Counting the bound states of the well sech(r)/r

In the continuum in three dimensions, H = −∇² + V(r) (ħ = 1, mass ½), with V(r) = −50 sech(r)/r. For E = 0, −20 and −70, limit the number N(ℓ) of levels below E with angular momentum ℓ, and the total Σ(2ℓ + 1)N(ℓ).

Limits and their constants are rounded outwards to the digits shown (lower ones down, upper ones up), before being turned into whole counts. The tables' limits and the percentages come from the printed numbers.

In t = ln r, N(ℓ) counts the levels of −d²/dt² − q below −λ², where λ = ℓ + ½ and q = r²(E − V). At E = 0, q = 50r sech(r), which peaks at r ≈ 1.2. As q ≤ 33.14 ≤ 6.5², only ℓ ≤ 5 can count (Hardy). Each nodal interval needs its own share of ∫q₊^p dt, where q₊ = max(q, 0) (Bargmann for p = 1, otherwise Glaser–Martin–Grosse–Thirring):
∫q₊ dt ≈ 78.540, times 1/2, gives N ≤ 39.27/λ
∫q₊² dt ≈ 1732.9, times 3/16, gives N ≤ 325.0/λ³
∫q₊⁴ dt ≈ 1302500, times 945/8192, gives N ≤ 150300/λ⁷
∫√q₊ dt ≈ 21.348, times 2/π, gives N ≤ 13.60, as V is monotonic (Calogero–Cohn)
Solvable wells in t, with y ∝ r^b, give both limits. Morse's c + A(2y − y²) has ⌈(√A − √(λ² − c))/|b| − ½⌉ levels. Pöschl and Teller's c + Ay/(1 + y)² has ⌈(√(A + b²/4) − 2√(λ² − c))/b − ½⌉ levels. A negative count means none. Interval arithmetic proves:
(a) Aimed at ℓ = 4, y = √(r/1.2) allows q ≥ −53.34 + 86(2y − y²), so N ≥ ⌈18.047 − 2√(λ² + 53.34)⌉.
(b) Aimed at ℓ = 0, y = r/1.3 allows q ≥ 32(2y − y²), so N ≥ ⌈5.156 − λ⌉.
(c) Aimed at ℓ = 4, y = (r/1.1)² allows q ≤ 7.6 + 108y/(1 + y)², so N ≤ ⌈4.721 − √(λ² − 7.6)⌉ for λ² > 7.6.
(d) Aimed at ℓ = 0, y = (r/0.99)^(5/4) allows q ≤ 0.11 + 136y/(1 + y)², so N ≤ ⌈8.843 − 8√(λ² − 0.11)/5⌉.
The table has the three integral limits that depend on λ, which are to be rounded down, and the lettered ones, which are to be rounded up. Then come the range that all the limits prove, Calogero and Cohn's included, and the true N from a validated node count.
ℓ | p=1 | p=2 | p=4 | (a) | (b) | (c) | (d) | proved | N
0 | 78.6 | 2600 | 19300000 | 3.40 | 4.65 | none | 8.25 | 5–9 | 6
1 | 26.2 | 96.3 | 8800 | 3.13 | 3.65 | none | 6.51 | 4–7 | 5
2 | 15.8 | 20.8 | 247 | 2.60 | 2.65 | none | 4.88 | 3–5 | 4
3 | 11.3 | 7.59 | 23.4 | 1.84 | 1.65 | 2.57 | 3.27 | 2–3 | 3
4 | 8.73 | 3.57 | 4.03 | 0.89 | 0.65 | 1.17 | 1.67 | 1–2 | 2
5 | 7.14 | 1.96 | 0.99 | −0.24 | −0.35 | −0.03 | 0.06 | 0 | 0
The total, 80, is bracketed by 5 + 12 + 15 + 14 + 9 = 55 and 9 + 21 + 25 + 21 + 18 = 94. For ℓ ≤ 5, Bargmann alone allows 457, and all the integrals 193. Numerically, as λ rises from ½, N drops at λ ≈ 1.156, 1.987, 2.821, 3.659, 4.501 and 5.346. These have Σλ ≈ 19.470 and Σλ³ ≈ 324.80, which are 50% and 99.9% of their Lieb–Thirring limits, 39.27 and 325.0.

At E = −20, q = 50r sech(r) − 20r², which peaks at r ≈ 0.65 and vanishes at 1.28. As q ≤ 18.22 ≤ 4.5², only ℓ ≤ 3 can count. The integrals are about 35.038, 422.92, 95919 and 13.010, so N ≤ 17.52/λ, 79.30/λ³, 11070/λ⁷ and 8.29.
(a) Aimed at ℓ = 2, y = r/0.65 allows q ≥ −1.14 + 19(2y − y²), so N ≥ ⌈3.858 − √(λ² + 1.14)⌉.
(b) Aimed at ℓ = 0, y = r/0.6 allows q ≥ −0.13 + 16(2y − y²), so N ≥ ⌈3.500 − √(λ² + 0.13)⌉.
(c) Aimed at ℓ = 2, y = (r/0.53)^(5/2) allows q ≤ 4.31 + 68y/(1 + y)², so N ≤ ⌈2.837 − 4√(λ² − 4.31)/5⌉ for λ² > 4.31.
(d) Aimed at ℓ = 0, y = (r/0.6)^(3/4) allows q ≤ 19(2y − y²), so N ≤ ⌈5.312 − 4λ/3⌉.
ℓ | p=1 | p=2 | p=4 | (a) | (b) | (c) | (d) | proved | N
0 | 35.1 | 635 | 1420000 | 2.67 | 2.88 | none | 4.65 | 3–5 | 4
1 | 11.7 | 23.5 | 648 | 2.01 | 1.95 | none | 3.32 | 3–4 | 3
2 | 7.01 | 5.08 | 18.2 | 1.13 | 0.97 | 1.73 | 1.98 | 2 | 2
3 | 5.01 | 1.85 | 1.73 | 0.19 | −0.02 | 0.59 | 0.65 | 1 | 1
The total, 30, is bracketed by 3 + 9 + 10 + 7 = 29 and 5 + 12 + 10 + 7 = 34.

At E = −70, q = 50r sech(r) − 70r², which peaks at r ≈ 0.31 and vanishes at 0.602. As q ≤ 8.06 ≤ 3.5², only ℓ ≤ 2 can count. The integrals are about 15.747, 84.190, 3735.9 and 8.7649, so N ≤ 7.874/λ, 15.79/λ³, 431.0/λ⁷ and 5.58.
(a) Aimed at ℓ = 0, y = r/0.29 allows q ≥ −0.18 + 7.8(2y − y²), so N ≥ ⌈2.292 − √(λ² + 0.18)⌉.
(b) Aimed at ℓ = 2, y = r/0.31 allows q ≤ 1.36 + 6.7(2y − y²), so N ≤ ⌈2.089 − √(λ² − 1.36)⌉ for λ² > 1.36.
(c) Aimed at ℓ = 0, y = r/0.36 allows q ≤ 0.07 + 8.8(2y − y²), so N ≤ ⌈2.467 − √(λ² − 0.07)⌉.
ℓ | p=1 | p=2 | p=4 | (a) | (b) | (c) | proved | N
0 | 15.8 | 127 | 55200 | 1.63 | none | 2.05 | 2–3 | 2
1 | 5.25 | 4.68 | 25.3 | 0.73 | 1.15 | 0.991 | 1 | 1
2 | 3.15 | 1.02 | 0.71 | −0.25 | −0.12 | −0.01 | 0 | 0
The total, 5, is bracketed by 2 + 3 = 5 and 3 + 3 = 6.